Rotational levels of ²⁷Al³²S up to J = 80

For the ²Σ⁺ state of ²⁷Al³²S, with electron spin ignored, let ρ = r/(2.045 Å) > 0 be the scaled bond length and z = 1 − 1/ρ. At rotational quantum number J, in cm⁻¹,

H_J = 0.2755(−d²/dρ² + J(J + 1)/ρ²) + V, V = 322800z² − 443000z³ − 641000z⁴ − 454000z⁵ + 16000000z⁶.

The constant B = 0.2755 belongs to the reduced mass 14.633 u. V was fitted to B3LYP/def2-TZVPP energies from 1.83 to 2.40 Å (rms error 2 cm⁻¹ about its unrounded minimum) and made to keep a single well outside that range; the rounded numbers define H_J.

Bound the lowest eigenvalue E(J) for J ≤ 80, and the rotational constant B₀ = 0.2755⟨1/ρ²⟩ of the J = 0 state. All claims are about this model, not about experiment.

Bounds, including the coefficients of linear ones, the range of B₀'s percentage change and any figure marked "at least", are rounded outwards (lower ones down, upper ones up). Gaps and percentages come from the printed numbers.

By Sturm's theorem V ≥ 226900(z − 0.0004)² − 0.13 for all z < 1. The right side is Kratzer's potential, 226900/ρ² − 453618.5/ρ + 226718.4. Its 1/ρ² term joins the centrifugal one, leaving a Coulomb problem at any J. With g = 226900/0.2755 = 823593.466 and n = ½ + √(g + (J + ½)²),

E(J) ≥ 226900·0.9996²·(1 − g/n²) − 0.13.

At J = 0, n = 908.020642 and E ≥ 249.5; at J = 80, n = 911.583814 and E ≥ 2016.5. The curve 226000z², also under V and with its own g = 820326.679, gives a lower bound β on the next level when n is raised by 1.

Trial functions ρ^p exp(−bρ) have rational moments. For J = 0 take p = 1079 and b = 1077, so that (2158 − k)⟨zᵏ⁺¹⟩ = (4 − 2k)⟨zᵏ⟩ + k⟨zᵏ⁻¹⟩ and ⟨z⟩ = 0.00185, ⟨z²⟩ = 0.000465326, ⟨z³⟩ = 1.72×10⁻⁶, ⟨z⁴⟩ = 6.46×10⁻⁷, ⟨z⁵⟩ = 1.99×10⁻⁹ and ⟨z⁶⟩ = 1.50×10⁻⁹. The kinetic energy is 0.2755·1077²/2157 = 148.150 and ⟨V⟩ = 150.207 − 0.762 − 0.414 − 0.001 + 0.024. The sum ε, rounded up below, is an upper bound, and with the variance σ² Temple's lower bound is ε − σ²/(β − ε).

J | Kratzer's bound | p | b | ε | σ² | β | Temple's bound
0 | 249.5 | 1079 | 1077 | 297.21 | 118 | 746.7 | 296.94
20 | 364.9 | 1078.4 | 1076 | 412.50 | 118 | 861.8 | 412.22
40 | 699.3 | 1076.55 | 1073 | 746.90 | 119 | 1195.4 | 746.62
60 | 1250.9 | 1073.4 | 1068 | 1299.03 | 121 | 1745.6 | 1298.75
80 | 2016.5 | 1068 | 1060 | 2066.59 | 125 | 2509.2 | 2066.30

At J = 80 the gap between the bounds, relative to the rotational energy 1769, is 2.8% with Kratzer's curve (200 ms) and 0.016% with Temple's (60 ms, given β). Mixing in the powers ρ^(p−2) to ρ^(p+2) gives [2066.51090, 2066.51108], or 1.0×10⁻⁵% (4 ms, given β, p and b), and with ρ^(p−4) to ρ^(p+4) the gap is 5.7×10⁻⁸% (6 ms). Those nine functions give 297.137538 ≤ E(0) ≤ 297.137539, 412.422994 ≤ E(20) ≤ 412.422995, 746.825949 ≤ E(40) ≤ 746.825950, 1298.957508 ≤ E(60) ≤ 1298.957509 and 2066.511053 ≤ E(80) ≤ 2066.511054.

H_J is linear in λ = J(J + 1), so E is a minimum of linear functions and concave in λ. It lies above the chord from λ = 0 to 6480, and below the line given by the J = 0 trial function, whose ⟨1/ρ²⟩ is 2154²/(2158·2157). For all 81 values of J at once,

297.137 + 0.273051λ ≤ E(J) ≤ 297.21 + 0.274607λ.

At J = 40 (λ = 1640) this reads 744.94064 ≤ E ≤ 747.56548. The chord loses 1.9 there, against 48 for Kratzer's curve.

B₀ is the slope at λ = 0, so it lies between the slopes of the chords on either side. The operator is just as well defined for the unphysical λ = ±¼. Thirteen functions give E ≥ 297.068891767 at λ = −¼, E ≤ 297.137538930 at 0 and E ≥ 297.206186062 at ¼, so 0.27458852 ≤ B₀ ≤ 0.27458866. Zero-point motion thus changes the rotational constant of ²⁷Al³²S by −0.3309% to −0.3307%. Dunham's first-order estimate, with ω = 2√(0.2755·322800) and a₁ = −443000/322800 − 2, is B + 3B²(1 + a₁)/ω = 0.27459429, too high by at least 5.6×10⁻⁶.

Concavity also makes the rigid rotor E(0) + B₀λ an upper bound. Its certified excess, beside the usual centrifugal estimate (0.2755²/322800)λ², is:

J | excess | estimate
20 | [0.041721, 0.041783] | 0.041477
40 | [0.63676, 0.63700] | 0.63241
60 | [3.17401, 3.17453] | 3.1497
80 | [9.96009, 9.96101] | 9.8732

At J = 80 the estimate is too low by at least 0.086.

Gaps and ratios use the printed bounds unless stated. Intermediate decimals and uncertified values are each rounded from full precision.